# A lower bound from sets of anticommuting Pauli strings: the π electrons of the cation C=[C+]F

The cation C₂H₂F⁺ (SMILES C=[C+]F, with its heavy atoms numbered from the left). Bond lengths in Å: C1–C2 1.24. We keep 4 electrons in 3 atom-centred combinations of RHF/cc-pVDZ orbitals, and freeze the other 18. They are 1 = p(C1), 2 = p(C2), 3 = p(F). Only the Coulomb integrals (pp|qq) are kept, and the mean field of the others is included in h.

H = Σ h_pq E_pq + ½ Σ (pq|rs) (E_pq E_rs − δ_qr E_ps), where E_pq = a†_p↑ a_q↑ + a†_p↓ a_q↓. It is defined by these rounded integrals, in units of 5 millihartree, with h_pq = h_qp and (pq|rs) = (qp|rs) = (rs|pq). Any others are zero.
h11 = −293, h22 = −384, h33 = −511, h12 = −35, h13 = 7, h23 = −32
(11|11) = 126, (11|22) = 72, (11|33) = 42, (22|22) = 134, (22|33) = 76, (33|33) = 190

Proved bounds are rounded outwards, and the gaps between them come from the printed numbers. Means, estimates and other approximate numbers below are rounded one at a time, so a list of them can miss its exact total in the last digit, and one that shows as zero may just be small. The bounds and gains that are used to compare choices come from unrounded coefficients, so a proof with rounded ones can differ from them. Choices that are combined are tuned again together, so their gains do not simply add.

The aim is to bound the lowest energy E with two up and two down electrons from below, mainly by using which terms of H anticommute.

## Pauli strings

Give each spin orbital a qubit, and write a string as its 3 up qubits, a dot and its 3 down qubits. The Jordan–Wigner mapping turns an occupation into (1 − Z)/2, and a hop a†_p a_q + a†_q a_p into (XZ…ZX + YZ…ZY)/2, running from p to q. With fixed numbers of up and down electrons, exchanging X and Y in a half that has an even number of each, as all of ours do, leaves a string's mean unchanged, and so does exchanging the two halves, in a ground state that is even or odd under reversing all spins. So we may add up the coefficients of such equivalent strings, and later use whichever of them is convenient. Then E is the mean, in that ground state, of
−885.5 + 116 ZII·III + 169 IZI·III + 298 IIZ·III + 36 ZZI·III + 21 ZIZ·III + 31.5 ZII·ZII + 36 ZII·IZI + 21 ZII·IIZ + 38 IZZ·III + 33.5 IZI·IZI + 38 IZI·IIZ + 47.5 IIZ·IIZ − 70 XXI·III + 14 XZX·III − 64 IXX·III

Each string P has P² = 1, so 1 ± P = (1 ± P)²/2 is a square. Bounding every string by itself gives E ≥ −885.5 − 1033.5 = −1919.

## A trial state

H is small enough to diagonalize numerically, so we use the ground state and its energy to choose a short trial state, allowing up to nine configurations and 36 determinants in all. For an upper bound, mix these configurations, where |↑↓2⟩ means a†_1↑ a†_2↓ a†_3↑ a†_3↓ acting on the vacuum, and so on:
φ1 = |↑↓2⟩ − |↓↑2⟩
φ2 = |022⟩
φ3 = |202⟩
φ4 = |↑2↓⟩ − |↓2↑⟩
φ5 = |2↑↓⟩ − |2↓↑⟩
The determinant |↑↓2⟩ has the energy −293 − 384 − 2·511 + 190 + 72 + 2·42 + 2·76 = −1201. By the Slater–Condon rules, the lower triangle of ⟨φi|H + 1201|φj⟩ is
φ1: 0
φ2: −70, 39
φ3: −70, 0, 77
φ4: 64, 14, 0, 202
φ5: −14, 0, −64, 70, 300
Take ψ = 50 φ1 + 38 φ2 + 30 φ3 − 14 φ4 + 9 φ5. Then ⟨ψ|H + 1201|ψ⟩ = −455788 and ⟨ψ|ψ⟩ = 7898, so E ≤ −1201 − 455788/7898 ≤ −1258.70.

## Using the numbers of electrons

A term c P wastes |c| + c ⟨P⟩, which we work out, like the later slacks and sums of squares, from unrounded means. In ψ, the strings with only Z waste about 594.0, and the others waste 66.3. But the numbers of electrons are fixed, so
M↑ = 1 + ZII·III + IZI·III + IIZ·III
is zero. So we can add ½ (M B + B M) for any B, which is the product M B without the pairs of strings that anticommute. Each string in B adds its coefficient to all its products with a single Z, so it can reduce several of them at once. We can also subtract a product (1 ± P)(1 ± P′) of commuting strings, which is a square, and wastes little if one factor nearly vanishes in ψ. We let B have a constant, each single Z and each hop with a nonzero (pq|rr), and allow every product in which P and P′ are single Z, or are ZZ that share a Z. We expect good multiples to cancel the strings whose signs are wrong for ψ, and to leave large ones with the right sign, as the next step will need those. To find the multiples, we don't use ψ, but look ahead, and tune them for a high bound together with sets of anticommuting strings of any size, with a small penalty on the products. We keep those multiples throughout, though others may suit single strings or pairs better. With multiples that were tuned numerically, together with anticommuting sets, adding
M↑ (−111 − 0.75 ZII·III − 20.25 IZI·III − 17.75 IIZ·III − 16.5 III·ZII − 33.5 III·IZI − 4.5 III·IIZ)
and subtracting
6.25(1 − ZII·III)(1 − III·ZII) + 43(1 + IIZ·III)(1 + III·IIZ) + 8.75(1 + ZZI·III)(1 + ZII·ZII)
leaves the constant −1093.25 and these strings.

| string | coefficient | mean in ψ |
| --- | --- | --- |
| ZII·III | 0.25 | 0.05 |
| IZI·III | 4.25 | −0.12 |
| IIZ·III | 78.75 | −0.93 |
| ZZI·III | 6.25 | −0.93 |
| ZIZ·III | 2.5 | −0.12 |
| ZII·IZI | −22.75 | 0.34 |
| XXI·III | −70 | 0.89 |
| XZX·III | 14 | −0.25 |
| IXX·III | −64 | 0.25 |

The products waste about 3.7. Now the strings with only Z waste about 27.3 and the others 66.3, and bounding each by itself gives E ≥ −1093.25 − 262.75 = −1356.

## Pairs of anticommuting strings

Two strings anticommute when the number of places at which they have different letters, neither of them I, is odd. If all the strings in A = Σ c P anticommute with each other, their cross terms cancel and A² = Σ c². So for any r ≥ √(Σ c²), r + A ≥ (r + A)²/2r ≥ 0, and the whole set costs r in place of Σ |c|. We take r to be that root, rounded up. A small term x that joins a large term z then adds only about x²/2z. So we expect a string whose mean is small to do best with a partner that is large and already has the right sign. A large string can be divided among several sets, and it is best divided in proportion to the sizes of its partners.

Searching numerically through the 16 inequivalent pairs for the best bound, and then dropping any that add little, gives these.

| set | r | slack in ψ |
| --- | --- | --- |
| 4.25 IZI·III − 6.8 XXI·III | 8.02 | 1.44 |
| 2.5 ZIZ·III − 4 XXI·III | 4.72 | 0.85 |
| −22.75 ZII·IZI − 36.7 XXI·III | 43.18 | 2.76 |
| −22.5 XXI·III + 14 XZX·III | 26.5 | 2.93 |
| 78.75 IIZ·III − 59.3 IXX·III | 98.59 | 10.80 |
| 6.25 ZZI·III − 4.7 IXX·III | 7.83 | 0.86 |

That leaves, outside any set,
0.25 ZII·III
whose sizes add up to 0.25, with a slack of about 0.26 in ψ.
Hence E ≥ −1093.25 − 8.02 − 4.72 − 43.18 − 26.5 − 98.59 − 7.83 − 0.25 = −1282.34.

## Larger sets

The same square shows that the means of anticommuting strings obey the uncertainty relation Σ ⟨P⟩² ≤ 1. The bound above, with its best shares, would be reached if each string had the mean −c/r of its set, or ±1 outside any set. A larger set can help only if those means break the relation. Repeat the numerical search, with sets of any size. Its result includes four larger sets. The table has the three with the largest r, and for comparison four random sets, cut to their three largest strings. The last column is what each would add alone to the pairs' bound (computed, not proved).

| source | strings | means that reach the bound | their sum of squares | the same sum in ψ | gain |
| --- | --- | --- | --- | --- | --- |
| the search | IIZ·III, XZX·III, IXX·III | −0.80, −0.53, 0.60 | 1.28 | 0.99 | 5.5 |
| the search | ZII·IZI, III·XXI, III·IYY | 0.53, 0.85, 0.60 | 1.36 | 0.97 | 6.6 |
| the search | IZI·III, XXI·III, IYY·III | −0.53, 0.85, 0.60 | 1.36 | 0.87 | 2.0 |
| random | ZII·III, XXI·III, XZX·III | −1.00, 0.85, −0.53 | 2.00 | 0.86 | 0.2 |
| random | ZZI·III, XZX·III, IXX·III | −0.80, −0.53, 0.60 | 1.28 | 0.99 | 1.1 |
| random | ZIZ·III, XXI·III, IYY·III | −0.53, 0.85, 0.60 | 1.36 | 0.87 | 1.4 |
| random | ZII·IZI, XXI·III, XZX·III | 0.53, 0.85, −0.53 | 1.28 | 0.97 | 4.8 |

In full, that search gives these sets.

| set | r | slack in ψ |
| --- | --- | --- |
| 78.75 IIZ·III + 14 XZX·III − 32.9 IXX·III | 86.49 | 1.70 |
| 4.25 IZI·III − 10.1 XXI·III − 4.5 IYY·III | 11.85 | 1.22 |
| 2.5 ZIZ·III − 5.9 XXI·III − 2.6 IYY·III | 6.92 | 0.72 |
| −22.75 ZII·IZI − 54 III·XXI − 24 III·IYY | 63.33 | 1.57 |

That leaves, outside any set,
0.25 ZII·III + 6.25 ZZI·III
whose sizes add up to 6.5, with a slack of about 0.70 in ψ.
Hence E ≥ −1093.25 − 86.49 − 11.85 − 6.92 − 63.33 − 6.5 = −1268.34.

## Result

So −1268.34 ≤ E ≤ −1258.70 is proved for this Hamiltonian. The window is 9.64 wide (about 48 millihartree). Diagonalizing in floating point gives E ≈ −1258.88, which isn't part of the proof.

# The same method for the π electrons of the cation C=[C+]F with its C1–C2 bond stretched to 1.40 Å

The cation C₂H₂F⁺ (SMILES C=[C+]F, with its heavy atoms numbered from the left), with its C1–C2 bond stretched from 1.24 to 1.40 Å. We keep 4 electrons in 3 atom-centred combinations of RHF/cc-pVDZ orbitals, and freeze the other 18. They are 1 = p(C1), 2 = p(C2), 3 = p(F). Only the Coulomb integrals (pp|qq) are kept, and the mean field of the others is included in h.

H = Σ h_pq E_pq + ½ Σ (pq|rs) (E_pq E_rs − δ_qr E_ps), where E_pq = a†_p↑ a_q↑ + a†_p↓ a_q↓. It is defined by these rounded integrals, in units of 5 millihartree, with h_pq = h_qp and (pq|rs) = (qp|rs) = (rs|pq). Any others are zero.
h11 = −281, h22 = −378, h33 = −510, h12 = −27, h13 = 6, h23 = −31
(11|11) = 123, (11|22) = 66, (11|33) = 40, (22|22) = 130, (22|33) = 75, (33|33) = 190

The aim is to bound the lowest energy E with two up and two down electrons from below, mainly by using which terms of H anticommute.

## Pauli strings

Give each spin orbital a qubit, and write a string as its 3 up qubits, a dot and its 3 down qubits. With fixed numbers of up and down electrons, exchanging X and Y in a half that has an even number of each, as all of ours do, leaves a string's mean unchanged, and so does exchanging the two halves, in a ground state that is even or odd under reversing all spins. So we may add up the coefficients of such equivalent strings, and later use whichever of them is convenient. Then E is the mean, in that ground state, of
−877.25 + 113.5 ZII·III + 172 IZI·III + 300 IIZ·III + 33 ZZI·III + 20 ZIZ·III + 30.75 ZII·ZII + 33 ZII·IZI + 20 ZII·IIZ + 37.5 IZZ·III + 32.5 IZI·IZI + 37.5 IZI·IIZ + 47.5 IIZ·IIZ − 54 XXI·III + 12 XZX·III − 62 IXX·III

Bounding every string by itself gives E ≥ −877.25 − 1005.25 = −1882.5.

## A trial state

H is small enough to diagonalize numerically, so we use the ground state and its energy to choose a short trial state, allowing up to nine configurations and 36 determinants in all. For an upper bound, mix these configurations, where |↑↓2⟩ means a†_1↑ a†_2↓ a†_3↑ a†_3↓ acting on the vacuum, and so on:
φ1 = |↑↓2⟩ − |↓↑2⟩
φ2 = |022⟩
φ3 = |202⟩
φ4 = |↑2↓⟩ − |↓2↑⟩
φ5 = |2↑↓⟩ − |2↓↑⟩
The determinant |↑↓2⟩ has the energy −281 − 378 − 2·510 + 190 + 66 + 2·40 + 2·75 = −1193. By the Slater–Condon rules, the lower triangle of ⟨φi|H + 1193|φj⟩ is
φ1: 0
φ2: −54, 37
φ3: −54, 0, 84
φ4: 62, 12, 0, 196
φ5: −12, 0, −62, 54, 306
Take ψ = 20 φ1 + 14 φ2 + 10 φ3 − 6 φ4 + 3 φ5. Then ⟨ψ|H + 1193|ψ⟩ = −50378 and ⟨ψ|ψ⟩ = 1186, so E ≤ −1193 − 50378/1186 ≤ −1235.47.

## Using the numbers of electrons

A term c P wastes |c| + c ⟨P⟩, which we work out, like the later slacks and sums of squares, from unrounded means. In ψ, the strings with only Z waste about 583.0, and the others waste 64.1. But the numbers of electrons are fixed, so
M↑ = 1 + ZII·III + IZI·III + IIZ·III
is zero. So we can add ½ (M B + B M) for any B, which is the product M B without the pairs of strings that anticommute. With multiples that were tuned numerically, together with anticommuting sets, adding
M↑ (−117.75 − ZII·III − 19.75 IZI·III − 17.75 IIZ·III − 15 III·ZII − 32.5 III·IZI − 5 III·IIZ)
and subtracting
10(1 − ZII·III)(1 − III·ZII) + 42.5(1 + IIZ·III)(1 + III·IIZ) + 5.75(1 + ZZI·III)(1 + ZII·ZII)
leaves the constant −1091.75 and these strings.

| string | coefficient | mean in ψ |
| --- | --- | --- |
| ZII·III | −0.25 | 0.07 |
| IZI·III | 2 | −0.14 |
| IIZ·III | 74.5 | −0.92 |
| ZZI·III | 6.5 | −0.92 |
| ZIZ·III | 1.25 | −0.14 |
| ZII·IZI | −20.25 | 0.42 |
| XXI·III | −54 | 0.84 |
| XZX·III | 12 | −0.24 |
| IXX·III | −62 | 0.25 |

The products waste about 4.2. Now the strings with only Z waste about 20.8 and the others 64.1, and bounding each by itself gives E ≥ −1091.75 − 232.75 = −1324.5.

## Pairs of anticommuting strings

Searching numerically through the 16 inequivalent pairs for the best bound, and then dropping any that add little, gives these.

| set | r | slack in ψ |
| --- | --- | --- |
| 2 IZI·III − 3.2 XXI·III | 3.78 | 0.81 |
| −20.25 ZII·IZI − 31.9 XXI·III | 37.79 | 2.40 |
| −18.9 XXI·III + 12 XZX·III | 22.39 | 3.60 |
| 74.5 IIZ·III − 57 IXX·III | 93.81 | 10.55 |
| 6.5 ZZI·III − 5 IXX·III | 8.21 | 0.94 |

That leaves, outside any set,
−0.25 ZII·III + 1.25 ZIZ·III
whose sizes add up to 1.5, with a slack of about 1.31 in ψ.
Hence E ≥ −1091.75 − 3.78 − 37.79 − 22.39 − 93.81 − 8.21 − 1.5 = −1259.23.

## Larger sets

Repeat the numerical search, with sets of any size. Its result includes four larger sets. The table has the three with the largest r, and for comparison four random sets, cut to their three largest strings. The last column is what each would add alone to the pairs' bound (computed, not proved).

| source | strings | means that reach the bound | their sum of squares | the same sum in ψ | gain |
| --- | --- | --- | --- | --- | --- |
| the search | IIZ·III, XZX·III, IXX·III | −0.79, −0.54, 0.61 | 1.29 | 0.98 | 4.8 |
| the search | ZII·IZI, III·XXI, III·IYY | 0.54, 0.84, 0.61 | 1.37 | 0.95 | 6.0 |
| the search | IZI·III, XXI·III, IYY·III | −0.54, 0.84, 0.61 | 1.37 | 0.79 | 1.1 |
| random | ZII·III, XXI·III, XZX·III | 1.00, 0.84, −0.54 | 2.00 | 0.77 | 0.2 |
| random | ZZI·III, XZX·III, IXX·III | −0.79, −0.54, 0.61 | 1.29 | 0.98 | 1.2 |
| random | ZIZ·III, XXI·III, IYY·III | −1.00, 0.84, 0.61 | 2.08 | 0.79 | 1.3 |
| random | ZII·IZI, XXI·III, XZX·III | 0.54, 0.84, −0.54 | 1.29 | 0.94 | 4.2 |

In full, that search gives these sets.

| set | r | slack in ψ |
| --- | --- | --- |
| 74.5 IIZ·III + 12 XZX·III − 34.9 IXX·III | 83.15 | 2.56 |
| 2 IZI·III − 4.6 XXI·III − 2.3 IYY·III | 5.52 | 0.79 |
| 1.25 ZIZ·III − 2.9 XXI·III − 1.4 IYY·III | 3.46 | 0.49 |
| −20.25 ZII·IZI − 46.5 III·XXI − 23.4 III·IYY | 55.86 | 2.28 |

That leaves, outside any set,
−0.25 ZII·III + 6.5 ZZI·III
whose sizes add up to 6.75, with a slack of about 0.73 in ψ.
Hence E ≥ −1091.75 − 83.15 − 5.52 − 3.46 − 55.86 − 6.75 = −1246.49.

## Result

So −1246.49 ≤ E ≤ −1235.47 is proved for this Hamiltonian. The window is 11.02 wide (about 55 millihartree). Diagonalizing in floating point gives E ≈ −1235.66, which isn't part of the proof.

# The same method for the π electrons of the cation C=[C+]F with its C1–C2 bond stretched to 2.55 Å

The cation C₂H₂F⁺ (SMILES C=[C+]F, with its heavy atoms numbered from the left), with its C1–C2 bond stretched from 1.24 to 2.55 Å. We keep 4 electrons in 3 atom-centred combinations of RHF/cc-pVDZ orbitals, and freeze the other 18. They are 1 = p(C1), 2 = p(C2), 3 = p(F). Only the Coulomb integrals (pp|qq) are kept, and the mean field of the others is included in h.

H = Σ h_pq E_pq + ½ Σ (pq|rs) (E_pq E_rs − δ_qr E_ps), where E_pq = a†_p↑ a_q↑ + a†_p↓ a_q↓. It is defined by these rounded integrals, in units of 5 millihartree, with h_pq = h_qp and (pq|rs) = (qp|rs) = (rs|pq). Any others are zero.
h11 = −257, h22 = −310, h33 = −463, h12 = −5, h13 = 2, h23 = −31
(11|11) = 109, (11|22) = 40, (11|33) = 28, (22|22) = 124, (22|33) = 75, (33|33) = 190

The aim is to bound the lowest energy E with two up and two down electrons from below, mainly by using which terms of H anticommute.

## Pauli strings

Give each spin orbital a qubit, and write a string as its 3 up qubits, a dot and its 3 down qubits. With fixed numbers of up and down electrons, exchanging X and Y in a half that has an even number of each, as all of ours do, leaves a string's mean unchanged, and so does exchanging the two halves, in a ground state that is even or odd under reversing all spins. So we may add up the coefficients of such equivalent strings, and later use whichever of them is convenient. Then E is the mean, in that ground state, of
−781.25 + 134.5 ZII·III + 133 IZI·III + 265 IIZ·III + 20 ZZI·III + 14 ZIZ·III + 27.25 ZII·ZII + 20 ZII·IZI + 14 ZII·IIZ + 37.5 IZZ·III + 31 IZI·IZI + 37.5 IZI·IIZ + 47.5 IIZ·IIZ − 10 XXI·III + 4 XZX·III − 62 IXX·III

Bounding every string by itself gives E ≥ −781.25 − 857.25 = −1638.5.

## A trial state

H is small enough to diagonalize numerically, so we use the ground state and its energy to choose a short trial state, allowing up to nine configurations and 36 determinants in all. For an upper bound, mix these configurations, where |↑↓2⟩ means a†_1↑ a†_2↓ a†_3↑ a†_3↓ acting on the vacuum, and so on:
φ1 = |↑↓2⟩ − |↓↑2⟩
φ2 = |↑2↓⟩ − |↓2↑⟩
φ3 = |202⟩
φ4 = |2↑↓⟩ − |2↓↑⟩
φ5 = |022⟩
The determinant |↑↓2⟩ has the energy −257 − 310 − 2·463 + 190 + 40 + 2·28 + 2·75 = −1057. By the Slater–Condon rules, the lower triangle of ⟨φi|H + 1057|φj⟩ is
φ1: 0
φ2: 62, 198
φ3: −10, 0, 28
φ4: −4, 10, −62, 180
φ5: −10, 4, 0, 0, 125
Take ψ = 10 φ1 − 3 φ2 + 6 φ3 + 2 φ4 + φ5. Then ⟨ψ|H + 1057|ψ⟩ = −3277 and ⟨ψ|ψ⟩ = 263, so E ≤ −1057 − 3277/263 ≤ −1069.46.

## Using the numbers of electrons

A term c P wastes |c| + c ⟨P⟩, which we work out, like the later slacks and sums of squares, from unrounded means. In ψ, the strings with only Z waste about 519.3, and the others waste 49.7. But the numbers of electrons are fixed, so
M↑ = 1 + ZII·III + IZI·III + IIZ·III
is zero. So we can add ½ (M B + B M) for any B, which is the product M B without the pairs of strings that anticommute. With multiples that were tuned numerically, together with anticommuting sets, adding
M↑ (−85.75 + 0.75 ZII·III − 20.75 IZI·III − 14.75 IIZ·III − 5.25 III·ZII − 26.5 III·IZI − 11 III·IIZ)
and subtracting
22(1 + ZII·III)(1 + III·ZII) + 36.5(1 + IIZ·III)(1 + III·IIZ) + 2.25(1 − ZII·IZI)(1 − ZII·IIZ)
leaves the constant −962.5 and these strings.

| string | coefficient | mean in ψ |
| --- | --- | --- |
| ZII·III | 0.25 | −0.16 |
| IIZ·III | 80.5 | −0.90 |
| ZII·IZI | −9.5 | 0.62 |
| IZZ·III | −0.25 | −0.16 |
| IZI·IZI | 4.5 | −0.58 |
| XXI·III | −10 | 0.58 |
| XZX·III | 4 | −0.17 |
| IXX·III | −62 | 0.32 |

The products waste about 0.4. Now the strings with only Z waste about 14.0 and the others 49.7, and bounding each by itself gives E ≥ −962.5 − 171 = −1133.5.

## Pairs of anticommuting strings

Searching numerically through the 14 inequivalent pairs for the best bound, and then dropping any that add little, gives these.

| set | r | slack in ψ |
| --- | --- | --- |
| −5.5 ZII·IZI − 5.5 XXI·III | 7.78 | 1.19 |
| 4.5 IZI·IZI − 4.5 XXI·III | 6.37 | 1.15 |
| −4 ZII·IZI + 4 XZX·III | 5.66 | 2.48 |
| 80.5 IIZ·III − 62 IXX·III | 101.61 | 9.27 |

That leaves, outside any set,
0.25 ZII·III − 0.25 IZZ·III
whose sizes add up to 0.5, with a slack of about 0.50 in ψ.
Hence E ≥ −962.5 − 7.78 − 6.37 − 5.66 − 101.61 − 0.5 = −1084.42.

## Larger sets

Repeat the numerical search, with sets of any size. Its result includes three larger sets. The table has those, and for comparison three random sets, cut to their three largest strings. The last column is what each would add alone to the pairs' bound (computed, not proved).

| source | strings | means that reach the bound | their sum of squares | the same sum in ψ | gain |
| --- | --- | --- | --- | --- | --- |
| the search | IIZ·III, XZX·III, IXX·III | −0.79, −0.71, 0.61 | 1.50 | 0.94 | 2.5 |
| the search | ZII·IZI, III·XXI, III·IYY | 0.71, 0.71, 0.61 | 1.37 | 0.82 | 1.7 |
| the search | IZI·IZI, XXI·III, IYY·III | −0.71, 0.71, 0.61 | 1.37 | 0.77 | 1.3 |
| random | ZII·III, XXI·III, XZX·III | −1.00, 0.71, −0.71 | 2.00 | 0.39 | 0.2 |
| random | ZII·IZI, XXI·III, XZX·III | 0.71, 0.71, −0.71 | 1.50 | 0.75 | 1.9 |
| random | IZZ·III, XXI·III, XZX·III | 1.00, 0.71, −0.71 | 2.00 | 0.39 | 0.2 |

In full, that search gives these sets.

| set | r | slack in ψ |
| --- | --- | --- |
| 80.5 IIZ·III + 4 XZX·III − 51.1 IXX·III | 95.44 | 5.88 |
| 4.5 IZI·IZI − 3.2 XXI·III − 3.5 IYY·III | 6.54 | 0.95 |
| −9.5 ZII·IZI − 6.8 III·XXI − 7.4 III·IYY | 13.83 | 1.65 |

That leaves, outside any set,
0.25 ZII·III − 0.25 IZZ·III
whose sizes add up to 0.5, with a slack of about 0.50 in ψ.
Hence E ≥ −962.5 − 95.44 − 6.54 − 13.83 − 0.5 = −1078.81.

## Result

So −1078.81 ≤ E ≤ −1069.46 is proved for this Hamiltonian. The window is 9.35 wide (about 47 millihartree). Diagonalizing in floating point gives E ≈ −1069.77, which isn't part of the proof.

# The same method for 5 electrons in 4 orbitals of the radical [NH]=[GeH] with its Ge–N–H3 angle at 155°

The radical GeH₂N (SMILES [NH]=[GeH]), with its Ge–N–H3 angle set to 155°. It lies in the xy plane. Bond lengths in Å: N–Ge 1.68. We keep 5 electrons in 4 atom-centred combinations of ROHF/def2-SVP orbitals of the doublet, and freeze the other 36. They are 1 = pz(N), 2 = pz(Ge), 3 = sp(Ge), 4 = p(N). Only the Coulomb integrals (pp|qq) and the larger exchange integrals (pq|pq) are kept, and the mean field of the others is included in h.

H = Σ h_pq E_pq + ½ Σ (pq|rs) (E_pq E_rs − δ_qr E_ps), where E_pq = a†_p↑ a_q↑ + a†_p↓ a_q↓. It is defined by these rounded integrals, in units of 5 millihartree, with h_pq = h_qp and (pq|rs) = (qp|rs) = (rs|pq). Any others are zero.
h11 = −413, h22 = −275, h33 = −314, h44 = −410, h12 = −19, h34 = 15
(11|11) = 135, (11|22) = 53, (11|33) = 46, (11|44) = 117, (22|22) = 73, (22|33) = 70, (22|44) = 51, (33|33) = 88, (33|44) = 47, (44|44) = 127
(14|14) = 7, (23|23) = 13

The aim is to bound the lowest energy E with three up and two down electrons from below, mainly by using which terms of H anticommute.

## Pauli strings

Give each spin orbital a qubit, and write a string as its 4 up qubits, a dot and its 4 down qubits. With fixed numbers of up and down electrons, exchanging X and Y in a half that has an even number of each, as all of ours do, leaves a string's mean unchanged. So we may add up the coefficients of such equivalent strings, and later use whichever of them is convenient. Then E is the mean, in the ground state, of
−932.25 + 66.5 ZIII·IIII + 35.5 IZII·IIII + 56.75 IIZI·IIII + 67.5 IIIZ·IIII + 66.5 IIII·ZIII + 35.5 IIII·IZII + 56.75 IIII·IIZI + 67.5 IIII·IIIZ + 13.25 ZZII·IIII + 11.5 ZIZI·IIII + 27.5 ZIIZ·IIII + 33.75 ZIII·ZIII + 13.25 ZIII·IZII + 11.5 ZIII·IIZI + 29.25 ZIII·IIIZ + 14.25 IZZI·IIII + 12.75 IZIZ·IIII + 13.25 IZII·ZIII + 18.25 IZII·IZII + 17.5 IZII·IIZI + 12.75 IZII·IIIZ + 11.75 IIZZ·IIII + 11.5 IIZI·ZIII + 17.5 IIZI·IZII + 22 IIZI·IIZI + 11.75 IIZI·IIIZ + 29.25 IIIZ·ZIII + 12.75 IIIZ·IZII + 11.75 IIIZ·IIZI + 31.75 IIIZ·IIIZ + 13.25 IIII·ZZII + 11.5 IIII·ZIZI + 27.5 IIII·ZIIZ + 14.25 IIII·IZZI + 12.75 IIII·IZIZ + 11.75 IIII·IIZZ − 19 XXII·IIII + 15 IIXX·IIII − 19 IIII·XXII + 15 IIII·IIXX + 7 XZZX·XZZX + 13 IXXI·IXXI

Bounding every string by itself gives E ≥ −932.25 − 1020.25 = −1952.5.

## A trial state

H is small enough to diagonalize numerically, so we use the ground state and its energy to choose a short trial state, allowing up to nine configurations and 36 determinants in all. For an upper bound, mix these configurations, where |202↑⟩ means a†_1↑ a†_1↓ a†_3↑ a†_3↓ a†_4↑ acting on the vacuum, and so on:
φ1 = |202↑⟩
φ2 = |↑↓2↑⟩ − |↓↑2↑⟩
φ3 = |20↑2⟩
φ4 = |↑↓↑2⟩ − |↓↑↑2⟩
φ5 = |022↑⟩
φ6 = |220↑⟩
φ7 = |02↑2⟩
The determinant |202↑⟩ has the energy −2·413 − 2·314 − 410 + 135 + 88 + 4·46 + 2·117 + 2·47 − 7 = −1136. By the Slater–Condon rules, the lower triangle of ⟨φi|H + 1136|φj⟩ is
φ1: 0
φ2: −38, 57
φ3: −15, 0, 78
φ4: 0, −30, −38, 53
φ5: 0, −38, 0, 0, 159
φ6: 13, 0, 0, 0, 0, 99
φ7: 0, 0, 0, −38, −15, 0, 77
Take ψ = 20 φ1 + 10 φ2 + 5 φ3 + 6 φ4 + 2 φ5 − 2 φ6 + 3 φ7. Then ⟨ψ|H + 1136|ψ⟩ = −16905 and ⟨ψ|ψ⟩ = 714, so E ≤ −1136 − 16905/714 ≤ −1159.67.

## Using the numbers of electrons

A term c P wastes |c| + c ⟨P⟩, which we work out, like the later slacks and sums of squares, from unrounded means. In ψ, the strings with only Z waste about 744.3, because they can't all take their best signs at once, and the others waste 48.5. But the numbers of electrons are fixed, so
M↑ = 2 + ZIII·IIII + IZII·IIII + IIZI·IIII + IIIZ·IIII
M↓ = IIII·ZIII + IIII·IZII + IIII·IIZI + IIII·IIIZ
are zero. So we can add ½ (M B + B M) for any B, which is the product M B without the pairs of strings that anticommute. With multiples that were tuned numerically, together with anticommuting sets, adding
M↑ (−29.5 − 11.5 ZIII·IIII − 1.75 IZII·IIII − 3.25 IIZI·IIII − 11 IIIZ·IIII − 19 IIII·ZIII − 3.25 IIII·IZII − 8.25 IIII·IIZI − 16.25 IIII·IIIZ) + M↓ (−29 − 11.5 ZIII·IIII − 9.5 IIIZ·IIII − 10.25 IIII·ZIII − 3 IIII·IZII − 1.25 IIII·IIZI − 10.5 IIII·IIIZ)
and subtracting
5.25(1 + ZIII·IIII)(1 + IIIZ·IIII) + 2.25(1 + IZII·IIII)(1 + IIZI·IIII) + 0.75(1 + IIZI·IIII)(1 − IIII·ZIII) + 11.25(1 + IIZI·IIII)(1 + IIII·IIZI) + 6(1 + IIIZ·IIII)(1 + IIII·IIIZ) + 1.75(1 − ZIZI·IIII)(1 + ZIII·ZIII) + 1.5(1 − ZIZI·IIII)(1 − ZIII·IZII) + 1.5(1 + ZIII·ZIII)(1 + ZIII·IIIZ) + 5.75(1 + IZZI·IIII)(1 + IZII·IZII) + (1 + IZZI·IIII)(1 − IZII·IIIZ) + 2.5(1 − IZII·ZIII)(1 − IZII·IIIZ) + 9.25(1 + IZII·IZII)(1 + IZII·IIZI) + 0.75(1 − IIZZ·IIII)(1 − IIZI·ZIII) + 1.75(1 − IIZZ·IIII)(1 + IIZI·IIZI) + 2.75(1 − IIZI·ZIII)(1 − IIZI·IIIZ) + 0.75(1 + IIZI·IZII)(1 + IIZI·IIZI) + 0.75(1 + IIZI·IZII)(1 − IIZI·IIIZ)
leaves the constant −1099.25 and these strings.

| string | coefficient | mean in ψ |
| --- | --- | --- |
| ZIII·IIII | 8.75 | −0.58 |
| IZII·IIII | 0.25 | 0.57 |
| IIZI·IIII | 6.5 | −0.99 |
| IIIZ·IIII | 4.75 | −1.00 |
| IIII·ZIII | 0.25 | −0.58 |
| ZIIZ·IIII | −0.25 | 0.58 |
| ZIII·IIZI | −8.25 | 0.53 |
| IZZI·IIII | 0.25 | −0.58 |
| IZII·ZIII | −3.25 | −0.23 |
| IIZI·ZIII | −1.5 | 0.57 |
| IIZI·IZII | 5.5 | −0.58 |
| IIIZ·IIZI | −4.25 | 0.69 |
| XXII·IIII | −19 | 0.75 |
| IIXX·IIII | 15 | 0.00 |
| IIII·XXII | −19 | 0.75 |
| IIII·IIXX | 15 | −0.63 |
| XZZX·XZZX | 7 | 0.00 |
| IXXI·IXXI | 13 | −0.11 |

The products waste about 6.2. Now the strings with only Z waste about 16.6 and the others 48.5, and bounding each by itself gives E ≥ −1099.25 − 131.75 = −1231.

## Pairs of anticommuting strings

Searching numerically through the 40 inequivalent pairs for the best bound, and then dropping any that add little, gives these.

| set | r | slack in ψ |
| --- | --- | --- |
| 8.75 ZIII·IIII − 7.6 XXII·IIII | 11.59 | 0.79 |
| 6.5 IIZI·IIII + 8.7 IIXX·IIII | 10.87 | 4.44 |
| 4.75 IIIZ·IIII + 6.3 IIXX·IIII | 7.9 | 3.15 |
| −3.25 IZII·ZIII − 3.6 IIII·XXII | 4.85 | 2.88 |
| −1.5 IIZI·ZIII − 1.7 IIII·XXII | 2.27 | 0.14 |
| 5.5 IIZI·IZII − 6.1 IIII·XXII | 8.22 | 0.44 |
| −8.25 ZIII·IIZI + 9.9 IIII·IIXX | 12.89 | 2.28 |
| −4.25 IIIZ·IIZI + 5.1 IIII·IIXX | 6.64 | 0.47 |
| −7.6 IIII·XXII + 7 XZZX·XZZX | 10.34 | 4.63 |
| −11.4 XXII·IIII + 13 IYYI·IXXI | 17.3 | 7.29 |

That leaves, outside any set,
0.25 IZII·IIII + 0.25 IIII·ZIII − 0.25 ZIIZ·IIII + 0.25 IZZI·IIII
whose sizes add up to 1, with a slack of about 0.71 in ψ.
Hence E ≥ −1099.25 − 11.59 − 10.87 − 7.9 − 4.85 − 2.27 − 8.22 − 12.89 − 6.64 − 10.34 − 17.3 − 1 = −1193.12.

## Larger sets

Repeat the numerical search, with sets of any size. Its result includes eight larger sets. The table has the three with the largest r, and for comparison four random sets, cut to their three largest strings. The last column is what each would add alone to the pairs' bound (computed, not proved).

| source | strings | means that reach the bound | their sum of squares | the same sum in ψ | gain |
| --- | --- | --- | --- | --- | --- |
| the search | ZIII·IIII, XXII·IIII, XZZX·XZZX | −0.75, 0.66, −0.67 | 1.45 | 0.90 | 2.2 |
| the search | IIZI·IIII, IIXX·IIII, IYYI·IXXI | −0.60, −0.80, −0.75 | 1.57 | 0.99 | 2.9 |
| the search | ZIII·IIZI, IIII·IIXX, IXXI·IYYI | 0.64, −0.77, −0.75 | 1.57 | 0.69 | 3.3 |
| random | IIIZ·IIII, IIXX·IIII, XZZX·XZZX | −0.60, −0.80, −0.67 | 1.45 | 1.00 | 1.7 |
| random | ZIII·IIZI, XXII·IIII, IYYI·IXXI | 0.64, 0.66, −0.75 | 1.41 | 0.85 | 2.2 |
| random | IIZI·ZIII, IIXX·IIII, XZZX·XZZX | 0.67, −0.80, −0.67 | 1.54 | 0.33 | 0.6 |
| random | IIIZ·IIZI, IIXX·IIII, IYYI·IXXI | 0.64, −0.80, −0.75 | 1.62 | 0.49 | 1.5 |

In full, that search gives these sets.

| set | r | slack in ψ |
| --- | --- | --- |
| 5.5 IIZI·IZII − 9.4 IIII·XXII | 10.9 | 0.64 |
| 8.75 ZIII·IIII − 14 XXII·IIII + 4.7 XZZX·XZZX | 17.17 | 1.56 |
| 4.75 IIIZ·IIII + 6.3 IIXX·IIII + 2.3 XZZX·XZZX | 8.22 | 3.47 |
| −3.25 IZII·ZIII − 6.6 IIII·XXII + 2.1 IXXI·IYYI | 7.66 | 3.21 |
| −1.5 IIZI·ZIII − 3 IIII·XXII + IXXI·IYYI | 3.5 | 0.28 |
| −5.15 ZIII·IIZI + 8.2 IIII·IIXX + 2.8 IXXI·IYYI | 10.08 | 1.86 |
| −4.25 IIIZ·IIZI + 6.8 IIII·IIXX + 2.3 IXXI·IYYI | 8.35 | 0.85 |
| −3.1 ZIII·IIZI − 5 XXII·IIII + 1.7 IYYI·IXXI | 6.13 | 0.55 |
| 6.5 IIZI·IIII + 8.7 IIXX·IIII + 3.1 IYYI·IXXI | 11.3 | 4.53 |

That leaves, outside any set,
0.25 IZII·IIII + 0.25 IIII·ZIII − 0.25 ZIIZ·IIII + 0.25 IZZI·IIII
whose sizes add up to 1, with a slack of about 0.71 in ψ.
Hence E ≥ −1099.25 − 10.9 − 17.17 − 8.22 − 7.66 − 3.5 − 10.08 − 8.35 − 6.13 − 11.3 − 1 = −1183.56.

## Result

So −1183.56 ≤ E ≤ −1159.67 is proved for this Hamiltonian. The window is 23.89 wide (about 119 millihartree). Diagonalizing in floating point gives E ≈ −1160.04, which isn't part of the proof.